Zero-point energy of HPO with the exact kinetic energy

In HPO, let ρ₁ and ρ₂ be the vectors from the central P to H and O, in units of 1.467 and 1.483 Å, and θ the angle between them. Put uᵢ = 1/|ρᵢ|, zᵢ = 1 − uᵢ and d = cos θ + 0.249. With the commonest isotopes and the centre of mass removed, in cm⁻¹,

H = −7.772∇₁² − 0.4792∇₂² − (0.5029∇₁ + 0.4975∇₂)² + V₁ + V₂ + (7.772u₁² + 0.4792u₂²)(3760d² + 470d³) + W,
V₁ = 135000z₁² − 47000z₁³ + 40000z₁⁶,
V₂ = 523000z₂² − 607000z₂³ + 20000000z₂⁶,
W = 34000z₁z₂ + 7000z₁u₁d − 27000z₂u₁d.

The potential was fitted to B3LYP/def2-TZVPP gradients near equilibrium, except for the sixth powers, which were added to keep each Vᵢ above most of its quadratic term. The rounded numbers define H. Bound the lowest of its levels E₀ ≤ E₁ ≤ … with zero angular momentum. All claims are about this model, not about experiment.

Bounds, including any figure marked "at least", are rounded outwards (lower ones down, upper ones up), and the coefficients of inequalities in the safe direction. Gaps and percentages come from the printed bounds.

Three steps lead to a solvable operator below H. The term with the sum of gradients is the central P atom's kinetic energy, which is nonnegative and is dropped. By Sturm's theorem V₁ ≥ 111000z₁² and V₂ ≥ 433000z₂². And completing squares, 34000z₁z₂ ≥ −6030z₁² − 48000z₂², 7000z₁u₁d ≥ −4150z₁² − 380·7.772u₁²d² and −27000z₂u₁d ≥ −61800z₂² − 380·7.772u₁²d²; the bend on the other bond is lowered by the same 760d², to match.

At zero angular momentum ψ depends only on the lengths ρᵢ and on c = cos θ, and on ρ₁ρ₂ψ each −∇ᵢ² acts as −∂²/∂ρᵢ² + uᵢ²L², with L² = −∂_c(1 − c²)∂_c. What is left therefore separates, since both bonds see the same angular operator L² + 3000d² + 470d³. Its lowest levels λ are at least 52.21 and 156.87, as found in Legendre polynomials with the potential among high degrees replaced by its minimum.

Each bond is then a Kratzer problem k(−∂²/∂ρ² + λu²) + Dz², with levels D(1 − g/n²) for g = D/k and n = v + ½ + √(g + λ + ¼), v = 0, 1, …. For P–H, k = 7.772 and D = 111000 − 6030 − 4150 = 100820, so g ≈ 12972.2 and the lowest has n − √g ≈ 0.730066 and an energy of at least 1280.18. For P–O, k = 0.4792 and D = 433000 − 48000 − 61800 = 323200, so g ≈ 674457 and the lowest has n − √g ≈ 0.531938 and an energy of at least 418.27. Adding the two bonds' energies at the same λ, for quanta (v₁, v₂, angular), gives E₀ ≥ 1698.45 from (0, 0, 0), E₁ ≥ 2482.58 from (0, 1, 0), E₂ ≥ 2538.54 from (0, 0, 1) and E₃ ≥ 3263.86 from (0, 2, 0) (100 ms).

That bound on E₀ is 437 under the best upper bound below, or 20% of E₀. In the best trial state below (uncertified), the central atom's kinetic energy accounts for 133 of it, the lowered stretching curves for 142 and the cross terms for 148; the other 14 is gained by relaxing the state.

Now take ρ₁^130.7 exp(−130ρ₁) ρ₂^848.9 exp(−848ρ₂) (1 − cos θ)^36(1 + cos θ)^21 times a polynomial in ρ₁, ρ₂ and cos θ. All integrals are rational multiples of its norm (4.1 s). The Ritz energy ε is an upper bound, and with E₁ ≥ 2482.58 and the variance σ², Temple's lower bound is ε − σ²/(2482.58 − ε), provided that the denominator is positive.

degree | functions | ε | σ² | Temple's bound | gap/E₀
0 | 1 | 2146 | 22350 | 2078 | 3.2%
2 | 10 | 2136.4 | 3075 | 2127.4 | 0.42%
4 | 35 | 2135.52 | 132.0 | 2135.13 | 0.018%
6 | 84 | 2135.490 | 13.05 | 2135.452 | 0.0018%
8 | 165 | 2135.4879 | 1.752 | 2135.4827 | 0.00024%
10 | 286 | 2135.48763 | 0.2961 | 2135.48676 | 4.1×10⁻⁵%

So 2135.48676 ≤ E₀ ≤ 2135.48763 for HPO. The harmonic frequencies of this H are 2084.8, 1224.8 and 1006.6, and half their sum, 2158.1, is too high by at least 22. The best state has ⟨z₁⟩ = 0.0129, ⟨z₂⟩ = 0.00176 and ⟨d⟩ = −0.0040, uncertified.

Gaps and ratios use the printed bounds unless stated. Intermediate decimals and uncertified values are each rounded from full precision. The final lower bound is the row of degree 10.